A particle in a floor plan of 13 rectangles

· A B C ·
D E F G H
I J K · ·
L M · · ·

The columns are 1, 4, 2, 3 and 1 wide, and the rows, from the top, 2, 1, 2 and 1 high. Bound the lowest eigenvalue λ of the continuum −∇² in the lettered region, with ψ = 0 on its walls. Which shared edges matter most to the lower bound?

Bounds are rounded outwards (lower ones down, upper ones up). Gaps and losses come from the printed bounds.

Enlarging the region lowers λ, so the enclosing 11×6 box gives λ ≥ π²(1/121 + 1/36) ≥ 0.3557. Rounding it into a disc of the same area 48 also lowers it (Faber–Krahn), so λ ≥ 2.4048²π/48 ≥ 0.3785. Along a wall-to-wall chord of length ℓ, the kinetic energy is at least π²/ℓ² per unit probability. Summed over the axis-parallel chords through a point, 1/ℓ² is 1/121 + 1/36 = 157/4356 in E; 1/81 + 1/36 = 13/324 in A; 1/49 + 1/36 = 85/1764 in J; 1/121 + 1/25 = 146/3025 in F; 1/81 + 1/25 = 106/2025 in B; 1/49 + 1/25 = 74/1225 in K; and no less in C, D, G, H, I, L and M. So λ ≥ 157π²/4356 ≥ 0.3557.

The inscribed 6×5 rectangle ABEFJK gives λ ≤ 61π²/900 ≤ 0.6690. A better trial state mixes the normalized ground states of three rectangles, each extended by zero: u₁ on ABEFJK (6×5, level 0.6690), u₂ on DEIJLM (5×4, level 1.012) and u₃ on ABCEFG (9×3, level 1.219). Where they overlap, (∫uᵢuⱼ, ∫∇uᵢ·∇uⱼ) is (0.436, 0.0811) for u₁u₂; (0.593, 0.307) for u₁u₃; (0.0327, −0.157) for u₂u₃. These are rounded to the safe side, and ψ = 10u₁ + 5u₂ + 2u₃ has ∫ψ² ≥ 196.974 and ∫|∇ψ|² ≤ 114.326, so λ ≤ 0.5805.

Hersch's method gives each shared edge its own number p, and adds p∫ψ² over that edge to the energy on one side and −p∫ψ² on the other, which changes nothing in total. Each rectangle then separates into intervals with these Robin coefficients at their ends (∞ at walls), and λ is at least the lowest rectangle's level. The table gives each interval's two coefficients and its ground state, with rounded constants and coordinates measured within the rectangle, and adds up the exact levels, each rounded down.

rectangle | x ends: ground state | y ends: ground state | level ≥
A | (∞, 0.24): sin(0.504x) | (−0.33, ∞): sin(0.488(2−y)) | 0.253 + 0.238 = 0.491
B | (−0.24, 0.62): sin(0.181(2−x) + 0.28) | (−0.15, ∞): sin(0.676(2−y)) | 0.032 + 0.457 = 0.489
C | (−0.62, ∞): sinh(0.584(3−x)) | (0.24, ∞): sin(0.914(2−y)) | −0.341 + 0.835 = 0.494
D | (∞, −1.47): sinh(1.24x) | (−0.2, ∞): sin(1.43(1−y)) | −1.550 + 2.050 = 0.500
E | (1.47, 0.24): sin(0.443x + 0.29) | (0, 0.33): cos(0.545y) | 0.196 + 0.296 = 0.492
F | (−0.24, 1.21): sin(0.342(2−x) + 0.28) | (0.24, 0.15): cos(0.613y − 0.37) | 0.116 + 0.375 = 0.491
G | (−1.21, 3.07): sinh(1.21(3−x) + 0.42) | (∞, −0.24): sin(1.40y) | −1.463 + 1.963 = 0.500
H | (−3.07, ∞): sinh(3.06(1−x)) | (∞, ∞): sin(πy) | −9.342 + 9.869 = 0.527
I | (∞, −0.95): sin(0.385x) | (0.72, 0.2): cos(0.599y − 0.88) | 0.148 + 0.359 = 0.507
J | (0.95, 0.4): sin(0.459x + 0.45) | (0.97, 0): cos(0.534(2−y)) | 0.210 + 0.284 = 0.494
K | (−0.4, ∞): sin(0.380(2−x)) | (∞, −0.24): sin(0.593y) | 0.144 + 0.351 = 0.495
L | (∞, −1.09): sinh(0.524x) | (∞, −0.72): sin(0.891y) | −0.275 + 0.794 = 0.519
M | (1.09, ∞): sin(0.651(4−x)) | (∞, −0.97): sin(0.299y) | 0.423 + 0.089 = 0.512

Hence λ ≥ 0.489, set by B. Subdividing tightens this. Each row below uses the optimal p on its grid for the lower bound, and Rayleigh–Ritz with piecewise biquadratic functions for the upper one. Graded parts grow as 1:3:5:… from both ends.

parts per side | numbers p | functions | lower | upper | gap/upper | time
1 | 17 | 35 | 0.494 | 0.530 | 6.8% | 9 ms
2 equal | 86 | 173 | 0.505 | 0.525 | 3.8% | 20 ms
4 equal | 380 | 761 | 0.5130 | 0.5221 | 1.7% | 60 ms
8 equal | 1592 | 3185 | 0.5171 | 0.5213 | 0.81% | 0.2 s
8 graded | 1592 | 3185 | 0.5188 | 0.5209 | 0.40% | 0.2 s
16 graded | 6512 | 13025 | 0.52016 | 0.52076 | 0.12% | 1.2 s

The certificate's 0.489 closes 78% of the gap between Faber–Krahn's 0.3785 and the upper bound 0.52076.

The undivided rectangles give 0.4946 with optimal p. Here one edge at a time is held at p = 0, a plain Neumann cut, and the others are re-optimized.

edge | size of its best p | λ ≥ | loss
J–M | 0.98 | 0.3490 | 0.1456
A–E | 0.33 | 0.4081 | 0.0865
I–J | 0.95 | 0.4382 | 0.0564
D–E | 1.47 | 0.4593 | 0.0353
J–K | 0.40 | 0.4609 | 0.0337
F–G | 1.21 | 0.4759 | 0.0187
F–K | 0.24 | 0.4838 | 0.0108
B–C | 0.62 | 0.4846 | 0.0100
E–F | 0.24 | 0.4850 | 0.0096
A–B | 0.23 | 0.4870 | 0.0076
L–M | 1.10 | 0.4897 | 0.0049
B–F | 0.15 | 0.4900 | 0.0046
I–L | 0.72 | 0.4931 | 0.0015
C–G | 0.24 | 0.4936 | 0.0010

No other edge costs more than the last row. The largest p, 3.08 at G–H, isn't the most needed: its two rectangles hold 0.2% of the best trial state, and those of J–M hold 39%.